The transverse-field Ising model on a polyhedron of 2 triangles, 2 quadrilaterals and 4 pentagons, at Γ = 2

With Pauli matrices on 11 sites, H = C − Γ Σ Xᵢ and C = Σ J ZᵢZⱼ over 17 bonds:
J = −1 on the path 1–2–…–11, 1–5, 1–10, 2–10, 3–8, 4–7, 6–11, 9–11
Bound the lowest energy E₀.

Bounds are rounded outwards (lower ones down, upper ones up), and the values g(b) are rounded down before they are summed. Errors come from the printed bounds.

C is least, −17, in 2 configurations, such as all up. So −17 − 11×2 = −39 ≤ E₀ ≤ −22, the energy with every X = 1. Give each site half of its bonds' energy, of size at most ½Σ|J|. Xᵢ anticommutes with that, so E₀ ≥ −10×√(2² + 1.5²) − √(2² + 2²) ≥ −27.829.

No off-diagonal element is positive, so E₀ ≥ min Hψ/ψ over configurations, for any ψ > 0 (Barta). Take ψ = r^(C/2) with r = 0.777. If flipping site i raises C by 2bᵢ, then Hψ/ψ = Σ g(bᵢ) with g(b) = −b/2 − 2×0.777ᵇ, which is at least −2.729 at b = 4, −2.439 at 3, −2.208 at 2, −2.054 at 1, −2 at 0, −2.075 at −1, −2.313 at −2, −2.764 at −3, −3.488 at −4. The worst configuration at each value of C:
C | configurations | down spins of the worst | Hψ/ψ
−17 | 2 | {} | g(4) + 10g(3) ≥ −27.119
−11 | 20 | {3} | g(4) + 6g(3) + 3g(1) + g(−3) ≥ −26.289
−9 | 38 | {10} | 6g(3) + 4g(1) + g(−4) ≥ −26.338
−7 | 88 | {1…9} | 5g(3) + 3g(1) + 2g(−1) + g(−2) ≥ −24.82
−5 | 200 | {4,6} | g(4) + 4g(3) + 2g(1) + 2g(−1) + 2g(−3) ≥ −26.271
−3 | 280 | {3,10} | 3g(3) + 5g(1) + g(−1) + g(−3) + g(−4) ≥ −25.914
−1 | 350 | {3,5,6,7} | g(4) + g(3) + 4g(1) + 3g(−1) + 2g(−3) ≥ −25.137
1 | 416 | {3,5,7} | g(4) + 2g(3) + 2g(1) + 2g(−1) + 4g(−3) ≥ −26.921
3 | 336 | {3,5,10} | g(3) + 4g(1) + 3g(−1) + 2g(−3) + g(−4) ≥ −25.896
5 | 180 | {1,3,4,6,8} | g(2) + 3g(1) + 3g(−1) + 4g(−3) ≥ −25.651
7 | 90 | {1,4,6,8} | g(2) + 3g(1) + g(−1) + 6g(−3) ≥ −27.029
9 | 40 | {3,5,7,10} | 2g(1) + 4g(−1) + 4g(−3) + g(−4) ≥ −26.952
11 | 8 | {1,2,4,6,8,9} | 5g(−1) + g(−2) + 5g(−3) ≥ −26.508
So Barta's bound is E₀ ≥ −27.119.

The eigenvector certifies −24.84532 ≤ E₀ ≤ −24.84531. It has mean X ≈ 0.78, and weight ≈ 0.16 on the 2 minima of C. Optimized Barta and Rayleigh bounds, with sizes counted after symmetry, and errors from that upper end relative to the 2.84531 that it gains below −22:
  log ψ ∝ C (1 parameter): −27.085 (79%) and −24.551 (10%)
  a weight per bond (6 parameters): −26.778 (68%) and −24.551 (10%)
  + ZᵢZⱼ at distance 2 (14 parameters): −25.653 (28%) and −24.804 (1.5%)
  + all ZᵢZⱼ (18 parameters, 0.1 s): −25.325 (17%) and −24.825 (0.71%)
  + any function of each bᵢ (23 parameters, 0.1 s): −25.140 (10%) and −24.834 (0.40%)
Minimizing ⟨H⟩ subject only to ⟨O†O⟩ ≥ 0 needs no enumeration. It gives −25.259 (15%; 58 moments) with O spanned by 1 and single Paulis, −25.259 (15%; 128 moments) with bond ZZ too and −24.910 (2.3%; 835 moments, 0.8 s) with all bond strings.

The two simple lower bounds at other fields, each retuned:
Γ | anticommutation ≥ | r | Barta ≥ | E₀ ≤
0.25 | −17.23 | 0.43 | −17.21 | −17.11
1 | −20.27 | 0.64 | −19.79 | −18.81
3 | −37.15 | 0.842 | −36.43 | −34.59
10 | −111.32 | 0.9503 | −110.99 | −110.43